Traces of powers of H for six Pauli strings on three qubits

Each site has a spin ½ with Pauli matrices X, Y, Z, and a string is a product of these. From symmetries and four moments of the spectrum, bound the lowest eigenvalue E₀ of
  (a) H = −Z₂ − Y₁X₃ − Z₁Z₃ − X₂X₃ + Z₂Z₃ − Z₁X₂X₃
  (b) H = −Z₂ + Y₁X₃ − Z₁Z₃ + X₂X₃ − Z₂Z₃ − 2Z₁X₂X₃
  (c) H = Z₂ − 2Y₁X₃ − Z₁Z₃ − 2X₂X₃ + 2Z₂Z₃ + 2Z₁X₂X₃

Bounds are rounded outwards (lower ones down, upper ones up). Percentages come from the rounded numbers as printed.

(a) Let τ be the trace divided by 8, which picks out the constant term. Then τ(H) = 0 and τ(H²) = 1 + 1 + 1 + 1 + 1 + 1 = 6. The commuting pairs give
  2(−Z₂)(−Y₁X₃) = 2Y₁Z₂X₃
  2(−Z₂)(−Z₁Z₃) = 2Z₁Z₂Z₃
  2(−Z₂)(Z₂Z₃) = −2Z₃
  2(−Y₁X₃)(−Z₁Z₃) = 2X₁Y₃
  2(−Y₁X₃)(−X₂X₃) = 2Y₁X₂
  2(−Z₁Z₃)(Z₂Z₃) = −2Z₁Z₂
  2(−X₂X₃)(Z₂Z₃) = 2Y₂Y₃
  2(−X₂X₃)(−Z₁X₂X₃) = 2Z₁
  2(Z₂Z₃)(−Z₁X₂X₃) = 2Z₁Y₂Y₃
so H² = 6 + 2Y₁Z₂X₃ + 2Z₁Z₂Z₃ − 2Z₃ + 2X₁Y₃ + 2Y₁X₂ − 2Z₁Z₂ + 2Y₂Y₃ + 2Z₁ + 2Z₁Y₂Y₃. Pairing equal strings, τ(H³) = 0 and τ(H⁴) = 6² + 2² + 2² + 2² + 2² + 2² + 2² + 2² + 2² + 2² = 72.

By Samuelson's inequality, a value taken by a fraction w of a list is within √(variance·(1/w − 1)) of its mean. With w = 1/8, E₀ ≥ −√(6·7) = −√42 ≥ −6.4808.

The same inequality holds for the spectrum of (H − 1)². For (H − a)², the mean is τ(H²) + a² and the variance is τ(H⁴) − τ(H²)² − 4aτ(H³) + 4a²τ(H²). Here the mean is 6 + 1 = 7 and the variance is 72 − 36 + 24 = 60. So (E₀ − 1)² ≤ 7 + √(60·7) = 7 + 2√105, and E₀ ≥ −4.2435.

The best mixed state proportional to (H − b)² has as its energy the lower root of τ(H²)x² − τ(H³)x − τ(H²)². From 6x² − 36 = 0, E₀ ≤ −√6 ≤ −2.4494. To do better, take the state (unnormalized, with Z = 1 on ↑):
  −3i|↑↑↑⟩ − i|↑↓↓⟩ + 6|↓↑↓⟩ on sites 1, 2 and 3, with ⟨Z₂⟩ = ⟨Z₁Z₃⟩ = 22/23, ⟨Y₁X₃⟩ = 18/23, ⟨X₂X₃⟩ = ⟨Z₁X₂X₃⟩ = 3/23, ⟨Z₂Z₃⟩ = −13/23
This gives ⟨H⟩ = −22/23 − 18/23 − 22/23 − 3/23 − 13/23 − 3/23 = −81/23 ≤ −3.5217.

Hence −4.2435 ≤ E₀ ≤ −3.5217, a gap of 20% of the trial energy's depth below the spectrum's mean (at 0). Numerically (uncertified) E₀ ≈ −3.5280, so the lower bound has over 99% of the slack.

(b) Here τ(H²) = 1 + 1 + 1 + 1 + 1 + 4 = 9. The commuting pairs give
  2(−Z₂)(Y₁X₃) = −2Y₁Z₂X₃
  2(−Z₂)(−Z₁Z₃) = 2Z₁Z₂Z₃
  2(−Z₂)(−Z₂Z₃) = 2Z₃
  2(Y₁X₃)(−Z₁Z₃) = −2X₁Y₃
  2(Y₁X₃)(X₂X₃) = 2Y₁X₂
  2(−Z₁Z₃)(−Z₂Z₃) = 2Z₁Z₂
  2(X₂X₃)(−Z₂Z₃) = 2Y₂Y₃
  2(X₂X₃)(−2Z₁X₂X₃) = −4Z₁
  2(−Z₂Z₃)(−2Z₁X₂X₃) = −4Z₁Y₂Y₃
so H² = 9 − 2Y₁Z₂X₃ + 2Z₁Z₂Z₃ + 2Z₃ − 2X₁Y₃ + 2Y₁X₂ + 2Z₁Z₂ + 2Y₂Y₃ − 4Z₁ − 4Z₁Y₂Y₃. Pairing equal strings, τ(H³) = 0 and τ(H⁴) = 9² + 2² + 2² + 2² + 2² + 2² + 2² + 2² + 4² + 4² = 141.

With w = 1/8, E₀ ≥ −√(9·7) = −3√7 ≥ −7.9373.

The same inequality holds for the spectrum of (H − 1)². Here the mean is 9 + 1 = 10 and the variance is 141 − 81 + 36 = 96. So (E₀ − 1)² ≤ 10 + √(96·7) = 10 + 4√42, and E₀ ≥ −4.9936.

From 9x² − 81 = 0, E₀ ≤ −3. To do better, take the state:
  i|↑↑↓⟩ − i|↑↓↑⟩ + 6|↓↑↑⟩ − 6|↓↓↓⟩ on sites 1, 2 and 3, with ⟨Z₂⟩ = ⟨Z₁Z₃⟩ = 0, ⟨Y₁X₃⟩ = −12/37, ⟨X₂X₃⟩ = −1, ⟨Z₂Z₃⟩ = ⟨Z₁X₂X₃⟩ = 35/37
This gives ⟨H⟩ = −12/37 − 1 − 35/37 − 2·(35/37) = −154/37 ≤ −4.1621.

Hence −4.9936 ≤ E₀ ≤ −4.1621, a gap of 20% of the trial energy's depth below the spectrum's mean (at 0). Numerically E₀ ≈ −4.1623, so the lower bound has over 99% of the slack.

(c) Here τ(H²) = 1 + 4 + 1 + 4 + 4 + 4 = 18. The commuting pairs give
  2(Z₂)(−2Y₁X₃) = −4Y₁Z₂X₃
  2(Z₂)(−Z₁Z₃) = −2Z₁Z₂Z₃
  2(Z₂)(2Z₂Z₃) = 4Z₃
  2(−2Y₁X₃)(−Z₁Z₃) = 4X₁Y₃
  2(−2Y₁X₃)(−2X₂X₃) = 8Y₁X₂
  2(−Z₁Z₃)(2Z₂Z₃) = −4Z₁Z₂
  2(−2X₂X₃)(2Z₂Z₃) = 8Y₂Y₃
  2(−2X₂X₃)(2Z₁X₂X₃) = −8Z₁
  2(2Z₂Z₃)(2Z₁X₂X₃) = −8Z₁Y₂Y₃
so H² = 18 − 4Y₁Z₂X₃ − 2Z₁Z₂Z₃ + 4Z₃ + 4X₁Y₃ + 8Y₁X₂ − 4Z₁Z₂ + 8Y₂Y₃ − 8Z₁ − 8Z₁Y₂Y₃. Pairing equal strings, τ(H³) = 0 and τ(H⁴) = 18² + 4² + 2² + 4² + 4² + 8² + 4² + 8² + 8² + 8² = 648.

With w = 1/8, E₀ ≥ −√(18·7) = −3√14 ≥ −11.2250.

The same inequality holds for the spectrum of (H − 2)². Here the mean is 18 + 4 = 22 and the variance is 648 − 324 + 288 = 612. So (E₀ − 2)² ≤ 22 + √(612·7) = 22 + 6√119, and E₀ ≥ −7.3516.

From 18x² − 324 = 0, E₀ ≤ −3√2 ≤ −4.2426. To do better, take the state:
  −i|↑↑↑⟩ − i|↑↓↓⟩ + 4|↓↑↓⟩ + 4|↓↓↑⟩ on sites 1, 2 and 3, with ⟨Z₂⟩ = ⟨Z₁Z₃⟩ = 0, ⟨Y₁X₃⟩ = 8/17, ⟨X₂X₃⟩ = 1, ⟨Z₂Z₃⟩ = ⟨Z₁X₂X₃⟩ = −15/17
This gives ⟨H⟩ = −2·(8/17) − 2 + 2·(−15/17) + 2·(−15/17) = −110/17 ≤ −6.4705.

Hence −7.3516 ≤ E₀ ≤ −6.4705, a gap of 14% of the trial energy's depth below the spectrum's mean (at 0). Numerically E₀ ≈ −6.4721, so the lower bound has over 99% of the slack.